A ladder of bounds on the lowest ¹A₁, ³E₁ and ¹E₁ levels of He₅H⁹⁺ (pentagonal pyramid, R = 1.25 bohr)

Two electrons move in the continuum around fixed nuclei: H is the apex of a pentagonal pyramid with every edge R, and He(1), He(2), He(3), He(4) and He(5) go round its base, where R = 1.25. In atomic units Ĥ = h₁ + h₂ + 1/r₁₂, with h = −∇²/2 − 1/r_H − 2/r_He(1) − 2/r_He(2) − 2/r_He(3) − 2/r_He(4) − 2/r_He(5). Energies omit the nuclear repulsion, 5·2/1.25 + 5·4/1.25 + 5·4/2.0225 ≈ 33.889. The point group is C5v, with H at (0, 0, 0.60) and He(1) at (1.06, 0, −0.06) and the others placed by symmetry. In each of the sectors ¹A₁ (totally symmetric), ³E₁ (transforming like x) and ¹E₁, the levels are E₀ ≤ E₁ ≤ …, with each multiplet counted once. Enclose E₀.

Bounds are rounded outwards (lower ones and ρ down, upper ones up). Percentage gaps come from the printed numbers.

The simplest bound unites the centres. With the hydrogen-like g_A = −∇²/2 − 11/r_A, h = (1/11)g_H + (2/11)g_He(1) + (2/11)g_He(2) + (2/11)g_He(3) + (2/11)g_He(4) + (2/11)g_He(5), so dropping the repulsion and filling each g's shells gives at least −121 for singlets (1s²) and −75.625 for triplets (1s 2s). The states of h below −4.05 are counted by the eigenvalues above 1 of its Birman–Schwinger kernel. Expanding that in 1710 Sturmians, with a bound on the rest, shows that eigenvalue number 15 is at most 0.958, so there are only 14: 4×a₁ + 3×e₁ + 2×e₂. Gaussian orbitals |i⟩ approximate those, and 2×a₁ + 2×e₁ + e₂ more allow for correlation. Bounds on their residuals prove h ≥ Σ eᵢ|i⟩⟨i| − 4.05(1 − P), where P projects on all 22. These are the main ones used below, with their radius about the centre of charge, their mean inverse distance from each kind of centre (which shows where they sit) and their e:

orbital | √⟨r²⟩ | ⟨1/r_H⟩ | ⟨1/r_He(1)⟩ | e
1a₁ | 0.955 | 1.18 | 0.98 | −9.276
1e₁ | 1.15 | 0.87 | 1.01 | −8.007
1e₂ | 1.30 | 0.76 | 1.02 | −6.499
2a₁ | 1.17 | 1.50 | 0.78 | −6.447
3a₁ | 1.4 | 0.88 | 0.80 | −5.652
2e₁ | 1.5 | 0.79 | 0.68 | −4.806

¹A₁ has 6·7/2 (a₁⊗a₁) + 5·6/2 (e₁⊗e₁) + 3·4/2 (e₂⊗e₂) = 42 configurations. ³E₁ has 6·5 (a₁⊗e₁) + 5·3 (e₁⊗e₂) + 3·2/2 (e₂⊗e₂) = 48 configurations. ¹E₁ has 6·5 (a₁⊗e₁) + 5·3 (e₁⊗e₂) + 3·4/2 (e₂⊗e₂) = 51 configurations. Without repulsion a configuration has its bare energy, the sum of its e. A state with an electron outside P is only known to lie above −9.276 − 4.05 = −13.326, a ceiling on every bound from these orbitals. Bazley's projection restores part of the repulsion: by Cauchy–Schwarz, 1/r₁₂ is at least the operator that is (Q r₁₂ Q)⁻¹ on a set Q of configurations and 0 elsewhere, so that replacement lowers every level.

Alone in Q, a configuration is lifted by 1/⟨r₁₂⟩, which is less than its true ⟨1/r₁₂⟩, while the others stay at their bare energies. The lowest few are:

sector | configuration | bare | ⟨r₁₂⟩ | bare + 1/⟨r₁₂⟩ | ⟨1/r₁₂⟩
¹A₁ | (1a₁)² | −9.276 − 9.276 = −18.552 | 1.245 | −17.75 | 1.03
¹A₁ | (1e₁)² | −8.007 − 8.007 = −16.014 | 1.446 | −15.32 | 1.03
¹A₁ | 1a₁ 2a₁ | −9.276 − 6.447 = −15.723 | 1.284 | −14.94 | 1.02
¹A₁ | 1a₁ 3a₁ | −9.276 − 5.652 = −14.928 | 1.468 | −14.25 | 0.958
³E₁ | 1a₁ 1e₁ | −9.276 − 8.007 = −17.283 | 1.648 | −16.68 | 0.681
³E₁ | 1e₁ 1e₂ | −8.007 − 6.499 = −14.506 | 1.622 | −13.89 | 0.724
³E₁ | 1e₁ 2a₁ | −8.007 − 6.447 = −14.454 | 1.576 | −13.82 | 0.730
³E₁ | 1a₁ 2e₁ | −9.276 − 4.806 = −14.082 | 1.707 | −13.50 | 0.677
¹E₁ | 1a₁ 1e₁ | −9.276 − 8.007 = −17.283 | 1.120 | −16.39 | 1.16
¹E₁ | 1e₁ 1e₂ | −8.007 − 6.499 = −14.506 | 1.569 | −13.87 | 0.950
¹E₁ | 1e₁ 2a₁ | −8.007 − 6.447 = −14.454 | 1.498 | −13.79 | 0.833
¹E₁ | 1a₁ 2e₁ | −9.276 − 4.806 = −14.082 | 1.679 | −13.49 | 0.753

With Q made of all configurations of the lowest orbitals (29 s in all), each sector's first two levels are bounded as follows:

orbitals | size of Q in ¹A₁ | E₀ ≥ | E₁ ≥ | size of Q in ³E₁ | E₀ ≥ | E₁ ≥ | size of Q in ¹E₁ | E₀ ≥ | E₁ ≥
1 | 1 | −17.749 | −16.014 | 0 | −17.283 | −14.506 | 0 | −17.283 | −14.506
3 | 2 | −17.702 | −15.723 | 1 | −16.677 | −14.506 | 1 | −16.390 | −14.506
5 | 3 | −17.696 | −15.723 | 2 | −16.664 | −14.454 | 3 | −16.339 | −14.454
6 | 5 | −17.686 | −15.202 | 3 | −16.661 | −14.082 | 4 | −16.338 | −14.082
9 | 10 | −17.664 | −15.184 | 8 | −16.645 | −13.875 | 9 | −16.331 | −13.844
14 | 19 | −17.653 | −15.162 | 19 | −16.635 | −13.850 | 21 | −16.302 | −13.828
17 | 28 | −17.643 | −15.151 | 29 | −16.630 | −13.844 | 31 | −16.293 | −13.824
22 | 42 | −17.637 | −15.141 | 48 | −16.628 | −13.836 | 51 | −16.282 | −13.819

For a normalized ψ of K symmetrized correlated Gaussians, λ = ⟨Ĥ⟩ is an upper bound and r = (Ĥ − λ)ψ is the residual. If λ < ρ ≤ E₁, then (Ĥ − E₀)(Ĥ − ρ) ≥ 0, which gives Temple's E₀ ≥ λ − ‖r‖²/(ρ − λ). Even with half its kinetic energy, h is certified to stay above −12. So with T the electrons' kinetic energy and any s > 0, Ĥ + c ≥ (T + s)/2 for c = 24 + s/2. Dividing the product by Ĥ + c discounts the residual's short wavelengths, and gives the weighted bound E₀ ≥ λ − μ(ρ + c)/(ρ − λ) for a certified μ ≥ 2⟨r|(T + s)⁻¹|r⟩. Both norms are rounded up far enough to cover the rounding of λ.

¹A₁ has ρ = −15.141, s = 5 and c = 26.5:

K | λ | ‖r‖² | μ | Temple's bound | weighted bound | seconds
1 | −17.313 | 9.25 | 0.469 | −21.58 | −19.766 | 0.1
2 | −17.494 | 7.31 | 0.185 | −20.61 | −18.388 | 0.2
4 | −17.549 | 5.69 | 0.0957 | −19.92 | −18.001 | 0.5
8 | −17.587 | 3.02 | 0.0274 | −18.83 | −17.715 | 1.2
16 | −17.5990 | 1.86 | 0.00625 | −18.356 | −17.6279 | 3.4
32 | −17.60129 | 0.803 | 0.000946 | −17.928 | −17.60566 | 11
64 | −17.601633 | 0.384 | 0.000104 | −17.758 | −17.602114 | 40

In the last row ρ − λ = 2.460633, so the weighted bound subtracts 0.000104·11.359/2.460633 ≤ 0.000481.

³E₁ has ρ = −13.836, s = 5 and c = 26.5:

K | λ | ‖r‖² | μ | Temple's bound | weighted bound | seconds
1 | −16.171 | 11.2 | 0.615 | −20.97 | −19.507 | 0.2
2 | −16.487 | 9.34 | 0.218 | −20.02 | −17.529 | 0.3
4 | −16.562 | 6.43 | 0.0927 | −18.93 | −16.993 | 0.6
8 | −16.598 | 4.51 | 0.0337 | −18.24 | −16.753 | 1.7
16 | −16.6114 | 2.44 | 0.00939 | −17.491 | −16.6543 | 3.6
32 | −16.61471 | 1.10 | 0.00170 | −17.011 | −16.62246 | 11
64 | −16.61534 | 0.601 | 0.000242 | −16.832 | −16.61645 | 41

In the last row ρ − λ = 2.77934, so the weighted bound subtracts 0.000242·12.664/2.77934 ≤ 0.00111.

¹E₁ has ρ = −13.819, s = 5 and c = 26.5:

K | λ | ‖r‖² | μ | Temple's bound | weighted bound | seconds
2 | −16.067 | 9.06 | 0.226 | −20.10 | −17.342 | 0.2
4 | −16.141 | 6.79 | 0.121 | −19.07 | −16.802 | 0.5
8 | −16.187 | 4.37 | 0.0506 | −18.04 | −16.458 | 1.3
16 | −16.2068 | 2.74 | 0.0131 | −17.36 | −16.2764 | 3.0
32 | −16.2113 | 1.40 | 0.00264 | −16.797 | −16.2253 | 9.6
64 | −16.21236 | 0.642 | 0.000437 | −16.481 | −16.21468 | 34
128 | −16.212505 | 0.267 | 5.92×10⁻⁵ | −16.325 | −16.212819 | 130

In the last row ρ − λ = 2.393505, so the weighted bound subtracts 5.92×10⁻⁵·12.681/2.393505 ≤ 0.000314.

Here are the lower bounds together. In brackets is each one's gap to the best upper bound, relative to the ionization energy (the ion's ground energy, from a separate trial function, less this level's upper bound: −9.275 + 17.601 = 8.326 for ¹A₁, −9.275 + 16.615 = 7.340 for ³E₁, −9.275 + 16.212 = 6.937 for ¹E₁).

method | ¹A₁ | ³E₁ | ¹E₁
united centres | −121 (1242%) | −75.625 (804%) | −121 (1511%)
bare | −18.552 (11%) | −17.283 (9.1%) | −17.283 (15%)
Bazley, one configuration | −17.749 (1.8%) | −16.677 (0.84%) | −16.390 (2.6%)
Bazley, 22 orbitals | −17.637 (0.42%) | −16.628 (0.17%) | −16.282 (1.0%)
Temple | −17.758 (1.9%) | −16.832 (3.0%) | −16.325 (1.6%)
weighted | −17.602114 (0.0058%) | −16.61645 (0.015%) | −16.212819 (0.0045%)
E₀ ∈ | [−17.602114, −17.601633] | [−16.61645, −16.61534] | [−16.212819, −16.212505]

³E₁ − ¹A₁ is in [0.985183, 0.986774], and the first row whose bound on ³E₁ proves that order is "bare". ¹E₁ − ¹A₁ is in [1.388814, 1.389609], and the first row whose bound on ¹E₁ proves that order is "bare". Adding at least 33.888 for the centres puts ¹A₁ above 16.285, at least 20.285 above separated ground-state He⁺ + He⁺ + He²⁺ + He²⁺ + He²⁺ + H⁺ (−2 − 2 = −4). Adding at least 33.888 for the centres puts ³E₁ above 17.271, at least 21.271 above separated ground-state He⁺ + He⁺ + He²⁺ + He²⁺ + He²⁺ + H⁺. The lowest triplet is ³E₁, as the same methods give ³A₂ ≥ −15.318, ³E₂ ≥ −15.086 and ³A₁ ≥ −15.023. The last trial functions have these means, which are not bounds (Σ runs over the electrons, and equivalent centres are averaged):

state | kinetic energy | r₁₂ | 1/r₁₂ | Σ1/r_H | Σ1/r_He(1)
¹A₁ | 3.448 | 1.39 | 0.880 | 2.262 | 1.967
³E₁ | 4.683 | 1.71 | 0.650 | 1.993 | 1.996
¹E₁ | 4.576 | 1.26 | 0.987 | 2.026 | 1.975